Several small T2′ blocks in place of one large one: CrH₂⁺ with its Cr–H3 bond stretched to 2.60 Å (quartet), in 6-31G

CrH₂⁺, linear at the metal, with its Cr–H3 bond stretched from 1.65 to 2.60 Å. Its nuclei are fixed at these points, in Å:
Cr 0 0 0.037
H2 0 0 1.687
H3 0 0 −2.563
We keep 7 electrons in 22 localized ROHF/6-31G orbitals of the quartet, and freeze 18 core electrons. Filled in Hartree–Fock: 1 = dyz(Cr), 2 = σ(Cr–H2). Half filled: 3 = dxy(Cr), 4 = dxz(Cr), 5 = s(H3). Empty: 6 = sd(Cr), 7 = dx²−y²(Cr), 8 = σ*(Cr–H2). Outer (empty, and beyond the valence shells): 9–20 = s, px, py, pz, px′, py′, pz′, dxy, dyz, dz², dxz, dx²−y² on Cr; 21 = s on H2; 22 = s on H3.

H is the Hamiltonian in these orbitals, defined by its integrals rounded to doubles, and E₀ is its lowest quartet energy, in this finite basis and not the continuum. Energies are in millihartree, measured from the Hartree–Fock energy, rounded to −1043.89261 hartree. Hartree–Fock means the solution that our iterations reach, which need not be the lowest. Bounds are proved, rounding errors included, and other numbers are only computed. The bounds are rounded outwards, and the windows between them come from the printed numbers. A solve can stop short of its optimum, usually by under 0.1 millihartree, so two solves of the same program can differ slightly.

A lower bound L comes from a semidefinite program that writes H − L as a sum of squares, plus terms that vanish at this electron number and spin. The P, Q and G conditions supply the squares O†O in which O is a sum of terms a_p a_q (P), of terms a†_p a†_q (Q), or of terms a†_p a_q and a constant (G). The T2′ condition supplies (C + u)†(C + u) + (C + v)(C + v)†, whose three-body parts cancel. Here C is a sum of cubic terms a†_p a_q a_r, and u and v are sums of single annihilators. We take the state with S_z = S, and use the terms of T2′ that change S_z by ½. The dual program minimizes the energy over one- and two-electron density matrices that give the vanishing terms a zero mean and no allowed square a negative one. No real state need have these relaxed density matrices. A square's mean is a quadratic form in its coefficients, so each condition says that this form's matrix has no negative eigenvalue. To write it, we normal-order the terms with respect to Hartree–Fock, and count distinct products of spin-orbital operators as orthonormal.

An upper bound comes from a trial state, for which we try two or more choices of orbitals and starting point, suggested by a rough solve with T2′, and keep the most promising. Apart from the bound, we compute the state's second-order perturbation correction, from a random sample of its terms if there are too many to sum.

A selected-CI trial state of about 100,000 determinants in natural orbitals gives E₀ ≤ −181.5, and second-order perturbation theory would lower its energy by less than 0.01. P, Q and G give E₀ ≥ −199.6, so the window between the bounds is 18.1 wide.

The whole T2′ matrix has rows for 22³ = 10648 index triples pqr. It gives E₀ ≥ −183.2, a window of 1.7. Diagonalizing a matrix costs the cube of its size, so it can be cheaper to impose positivity on several smaller blocks of it, which may overlap. Each C then holds the triples of one block, with u and v ranging over all orbitals. We count the cost as the sum of the cubes of the blocks' sizes, relative to 10648³. Some blocks are built from these groups of orbitals. A group's change in occupation is the sum of |occupation − Hartree–Fock occupation| over its orbitals.
group | orbitals | change in occupation in the trial state
dyz(Cr) | 1 | 1.005
σ(Cr–H2) | 2, 8 | 0.199
half-filled(Cr) | 3, 4 | 0.011
s(H3) | 5 | 0.003
empty(Cr) | 6, 7 | 1.068
outer(heavy atoms) | 9–20 | 0.033
outer(H) | 21, 22 | 0.004

We first compare some ways to form the blocks. For each block we give its number of triples, and its lowest eigenvalue at the relaxed density matrices of P, Q and G. Eigenvalues are in thousandths. A negative eigenvalue is a violation, and any above −0.05 is shown as 0. In a pattern such as o†oe, the letters say whether p, q and r are occupied (o) or empty (e) in Hartree–Fock, with q and r in either order, and ∗ is any orbital.

(a) One block for each group, holding the triples with p in that group.
dyz(Cr): 484, −8.1; σ(Cr–H2): 968, −10.2; half-filled(Cr): 968, −13.3; s(H3): 484, −15.1; empty(Cr): 968, −7.8; outer(heavy atoms): 5808, −1.4; outer(H): 968, 0.
The cost is 0.17, and E₀ ≥ −197.8, a window of 16.3.

(b) One block for each group, holding the triples with q or r in that group.
dyz(Cr): 946, −13.9; σ(Cr–H2): 1848, −26.0; half-filled(Cr): 1848, −25.2; s(H3): 946, −29.1; empty(Cr): 1848, −12.2; outer(heavy atoms): 8448, −1.7; outer(H): 1848, −0.1.
The cost is 0.52, and E₀ ≥ −190.2, a window of 8.7.

(c) One block for each group, holding the triples with any index in that group.
dyz(Cr): 1387, −14.3; σ(Cr–H2): 2648, −29.0; half-filled(Cr): 2648, −30.9; s(H3): 1387, −29.2; empty(Cr): 2648, −14.4; outer(heavy atoms): 9648, −3.8; outer(H): 2648, −0.9.
The cost is 0.81, and E₀ ≥ −188.1, a window of 6.6.

(d) One block for each group, holding the triples with at least two indices in that group.
dyz(Cr): 64, 0; σ(Cr–H2): 248, −7.8; half-filled(Cr): 248, −11.4; s(H3): 64, −6.7; empty(Cr): 248, 0; outer(heavy atoms): 6048, −0.7; outer(H): 248, 0.
The cost is 0.18, and E₀ ≥ −198.8, a window of 17.3.

(e) One block for each group, holding the triples with p and at least one of q and r in that group.
dyz(Cr): 43, 0; σ(Cr–H2): 168, −6.3; half-filled(Cr): 168, −7.7; s(H3): 43, 0; empty(Cr): 168, 0; outer(heavy atoms): 4608, −0.7; outer(H): 168, 0.
The cost is 0.081, and E₀ ≥ −199.3, a window of 17.8.

(f) One block for each group, holding the triples with both q and r in that group.
dyz(Cr): 22, 0; σ(Cr–H2): 88, −4.9; half-filled(Cr): 88, 0; s(H3): 22, −6.6; empty(Cr): 88, 0; outer(heavy atoms): 3168, 0; outer(H): 88, 0.
The cost is 0.026, and E₀ ≥ −199.4, a window of 17.9.

(g) One block for occupied p and one for empty p.
o†∗∗: 2420, −21.3; e†∗∗: 8228, −13.2.
The cost is 0.47, and E₀ ≥ −192.5, a window of 11.0.

Of those with at least four blocks and a cost under 0.2, (a) is the best, so we start from it and merge blocks. Each round tries several pairs, and keeps the merger that gains most. The tables give the merged block's lowest and fifth-lowest eigenvalues, at the relaxed density matrices before the merger. A round's candidates are the mergers that keep the cost under 0.8. If there are more than ten, we find the five lowest eigenvalues for each, and try the seven with the lowest sum and three others at random. We stop once we have 96% of the whole matrix's gain, or when a round has fewer than two candidates.

Round 1, with the blocks B1 = dyz(Cr), B2 = σ(Cr–H2), B3 = half-filled(Cr), B4 = s(H3), B5 = empty(Cr), B6 = outer(heavy atoms) and B7 = outer(H). We try 10 of the 21 candidates.
merger | triples | lowest eigenvalue | fifth
B1+B2 | 1452 | −5.6 | −0.6
B1+B3 | 1452 | −11.3 | −4.1
B1+B5 | 1452 | −10.3 | −4.0
B2+B3 | 1936 | −7.8 | −2.6
B2+B4 | 1452 | −7.0 | −3.5
B2+B5 | 1936 | −8.4 | −6.0
B2+B6 | 6776 | −4.7 | −2.2
B3+B5 | 1936 | −15.0 | −6.5
B3+B7 | 1936 | −0.2 | 0
B6+B7 | 6776 | −0.2 | −0.1
Gains (here and below, from the unrounded bounds), largest first: B2+B6 2.7, B3+B5 1.1, B2+B5 0.71, B2+B4 0.47, B1+B3 0.37, B1+B5 0.35, B2+B3 0.35, B1+B2 0.20, B6+B7 0.10, B3+B7 0.01.
With B2+B6 the cost is 0.26, and E₀ ≥ −195.1, a window of 13.6.

Round 2, with the blocks B1 = dyz(Cr), B2 = σ(Cr–H2) + outer(heavy atoms), B3 = half-filled(Cr), B4 = s(H3), B5 = empty(Cr) and B6 = outer(H). We try 10 of the 15 candidates.
merger | triples | lowest eigenvalue | fifth
B1+B2 | 7260 | −4.9 | −1.3
B1+B3 | 1452 | −11.7 | −4.1
B1+B4 | 968 | −0.7 | −0.1
B1+B5 | 1452 | −9.6 | −3.2
B2+B3 | 7744 | −6.7 | −2.6
B2+B4 | 7260 | −6.0 | −2.7
B2+B5 | 7744 | −6.3 | −4.6
B3+B4 | 1452 | −0.6 | −0.2
B3+B5 | 1936 | −13.7 | −5.3
B4+B5 | 1452 | −1.6 | −0.5
Gains, largest first: B2+B5 3.5, B2+B4 2.0, B2+B3 1.6, B3+B5 0.92, B1+B2 0.87, B1+B3 0.35, B1+B5 0.31, B4+B5 0.03, B1+B4 0.01, B3+B4 0.01.
With B2+B5 the cost is 0.39, and E₀ ≥ −191.6, a window of 10.1.

Round 3, with the blocks B1 = dyz(Cr), B2 = σ(Cr–H2) + empty(Cr) + outer(heavy atoms), B3 = half-filled(Cr), B4 = s(H3) and B5 = outer(H).
merger | triples | lowest eigenvalue | fifth
B1+B2 | 8228 | −8.7 | −3.1
B1+B3 | 1452 | −8.8 | −3.5
B1+B4 | 968 | −0.4 | 0
B1+B5 | 1452 | −0.1 | 0
B2+B3 | 8712 | −15.0 | −7.4
B2+B4 | 8228 | −7.1 | −4.5
B2+B5 | 8712 | −0.7 | −0.2
B3+B4 | 1452 | −0.3 | −0.1
B3+B5 | 1936 | −0.1 | 0
B4+B5 | 1452 | −0.1 | 0
Gains, largest first: B2+B3 3.7, B2+B4 2.5, B1+B2 1.5, B2+B5 0.54, B1+B3 0.27, B1+B4 0.01, B3+B4 0.01, B3+B5 0.01, B1+B5 0.00, B4+B5 0.00.
With B2+B3 the cost is 0.55, and E₀ ≥ −187.9, a window of 6.4.

Round 4, with the blocks B1 = dyz(Cr), B2 = σ(Cr–H2) + half-filled(Cr) + empty(Cr) + outer(heavy atoms), B3 = s(H3) and B4 = outer(H).
merger | triples | lowest eigenvalue | fifth
B1+B2 | 9196 | −8.7 | −2.8
B1+B3 | 968 | 0 | 0
B1+B4 | 1452 | 0 | 0
B2+B3 | 9196 | −5.1 | −3.2
B2+B4 | 9680 | −0.7 | −0.3
B3+B4 | 1452 | 0 | 0
Gains, largest first: B1+B2 3.6, B2+B3 2.4, B2+B4 0.56, B1+B3 0.00, B1+B4 0.00, B3+B4 0.00.
With B1+B2 the cost is 0.65, and E₀ ≥ −184.3, a window of 2.8.

Round 5, with the blocks B1 = dyz(Cr) + σ(Cr–H2) + half-filled(Cr) + empty(Cr) + outer(heavy atoms), B2 = s(H3) and B3 = outer(H).
merger | triples | lowest eigenvalue | fifth
B1+B2 | 9680 | −1.5 | −0.4
B2+B3 | 1452 | 0 | 0
Gains, largest first: B1+B2 0.67, B2+B3 0.00.
With B1+B2 the cost is 0.75, and E₀ ≥ −183.6, a window of 2.1.

Leaving aside the mergers that we didn't keep, the choices that nothing as cheap beats are, in order of cost, (f), (e), (a), round 1, round 2, (b), round 3, round 4, round 5 and the whole matrix, whose cost is 1.